The mixture A₅B₄C₂ in a one-dimensional trap, with contact forces

Five bosons A of mass 3, four bosons B of mass 2 and two bosons C of mass 1 move in ℝ, each with p²/2m + ½mx² (ħ = ω = 1). A pair at distance r has V = −0.2δ(r) for AA, V = −0.4δ(r) for AB, V = 0.1δ(r) for AC, V = 0.1δ(r) for BB, V = −0.1δ(r) for BC and V = 0 for CC. E is the ground-state energy.

Bounds, including those on the pairs' levels, are rounded outwards (lower ones down, upper ones up); a tiny safety margin can shift even round values. The gap and percentages come from the printed numbers.

The total mass is 15 + 8 + 2 = 25. Post's identity makes H − 1/2 a sum of pair terms ½wp² + ½kr² + V, with k = mm′/25 and w = (m + m′)²/(25mm′). For gδ(r) the lowest level is η√(wk), where 2Γ(¾ − η/2)/Γ(¼ − η/2) = −γ and γ = g/(w³k)^¼.
pair | number | k | w | √(wk) | γ | η | level ≥
AA | 10 | 9/25 | 4/25 | 0.2400 | −1.02062 | −0.3669 | −0.0881
AB | 20 | 6/25 | 1/6 | 0.2000 | −2.1909 | −2.3510 | −0.4702
AC | 10 | 3/25 | 16/75 | 0.1600 | 0.54127 | 0.7490 | 0.1198
BB | 6 | 4/25 | 4/25 | 0.1600 | 0.6250 | 0.7791 | 0.1246
BC | 8 | 2/25 | 9/50 | 0.1200 | −0.6804 | −0.0042 | −0.0006
CC | 1 | 1/25 | 4/25 | 0.08000 | 0 | 0.5000 | 0.0399
So E ≥ 0.5 − 10 × 0.0881 − 20 × 0.4702 + 10 × 0.1198 + 6 × 0.1246 − 8 × 0.0006 + 0.0399 = −7.8043.

The internal kinetic energy of A₅, B₄ and C₂ can be reshared, since any normalized mix of pᵢ − P/N, pⱼ − P′/N′ and two species' relative momentum is conjugate to r, with P and P′ their total momenta. A share s from N bosons of total mass M gives like pairs w = 4s/M, and n unlike pairs √w = Σ√(s(N − 1)²/Mn) + √((M + M′)²/25MM′n). A gives 0.45 (was 3/5) to AA, 0.546 (was 8/25) to AB and 0.004 (was 2/25) to AC; B gives 0.947 (was 3/5) to AB, 0.04 (was 8/25) to BB and 0.013 (was 2/25) to BC; C gives 0.301 (was 3/5) to AC, 0.655 (was 8/25) to BC and 0.044 (was 2/25) to CC (0.18 s to optimize).
pair | w, rounded down | √(wk) | γ | η | level ≥
AA | 0.45 × 4/15 ≥ 0.12000 | 0.20785 | −1.26639 | −0.68424 | −0.1423
AB | [√(0.546 × 4/75) + √(0.947 × 9/160) + √(529/60000)]² ≥ 0.24536 | 0.2427 | −1.63928 | −1.2632 | −0.3066
AC | [√(0.004 × 8/75) + √(0.301 × 1/20) + √(289/7500)]² ≥ 0.11535 | 0.1177 | 0.8584 | 0.8535 | 0.1004
BB | 0.04 × 1/2 ≥ 0.020000 | 0.05657 | 2.973 | 1.1867 | 0.0671
BC | [√(0.013 × 9/64) + √(0.655 × 1/16) + √(1/32)]² ≥ 0.17796 | 0.1193 | −0.68626 | −0.0097 | −0.0012
CC | 0.044 × 2 ≥ 0.088000 | 0.05933 | 0 | 0.5000 | 0.0296
Now E ≥ 0.5 − 10 × 0.1423 − 20 × 0.3066 + 10 × 0.1004 + 6 × 0.0671 − 8 × 0.0012 + 0.0296 = −5.6284.

From above take exp(−½Σar²), with a = 0.97 for AA, 0.9 for AB, 0.097 for AC, 0.2 for BB, 0.095 for BC and 0.041 for CC. A pair has ⟨r²⟩ = (1/2)R and ⟨δ⟩ = 1/√(πR), where R is its resistance in a network of conductances a. Modes within A have stiffness 5 × 0.97 + 4 × 0.9 + 2 × 0.097 = 8.644, within B have stiffness 5 × 0.9 + 4 × 0.2 + 2 × 0.095 = 5.49 and within C have stiffness 5 × 0.097 + 4 × 0.095 + 2 × 0.041 = 0.947. Energies are rounded up.
pair | R | (1/4)a(1/m + 1/m′) | (1/4)kR | ⟨V⟩ | all such pairs
AA | 2/8.644 ≈ 0.2314 | 0.1617 | 0.0209 | −0.2345 | −0.5190
AB | (4/5)/8.644 + (3/4)/5.49 + 1/18.426 ≈ 0.28343 | 0.1875 | 0.0171 | −0.4238 | −4.3840
AC | (4/5)/8.644 + (1/2)/0.947 + 1/1.699 ≈ 1.209 | 0.0324 | 0.0363 | 0.0514 | 1.2010
BB | 2/5.49 ≈ 0.3643 | 0.0500 | 0.0146 | 0.0935 | 0.9486
BC | (3/4)/5.49 + (1/2)/0.947 + 1/1.680 ≈ 1.260 | 0.0357 | 0.0252 | −0.0502 | 0.0856
CC | 2/0.947 ≈ 2.112 | 0.0205 | 0.0212 | 0 | 0.0417
With the centre of mass, E ≤ −2.1261.

So −5.6284 ≤ E ≤ −2.1261. The gap 3.5023 is 28% of the trial state's Σ|⟨V⟩| = 12.3, and resharing closed 38% of Post's. Gaussians of the unrounded widths overshoot the reshared levels by totals of 0.5836 for AA, 2.3264 for AB, 0.1115 for AC, 0.3284 for BB, 0.0921 for BC and 0.0020 for CC, leaving 0.0583 for the trial state's extra kinetic energy and rounding. Attraction wins, as E is below the free 5.5. Without the trap this state has internal energy −3.850 or less, so some of the atoms bind by themselves.

Changing only AB gives:
V for AB | A's share to AB | Post | reshared | upper
0.4δ(r) | 0.177 | 6.033 | 6.277 | 8.732
−0.2δ(r) | 0.339 | −0.235 | 0.150 | 1.569
−0.8δ(r) | 0.739 | −36.751 | −23.907 | −13.302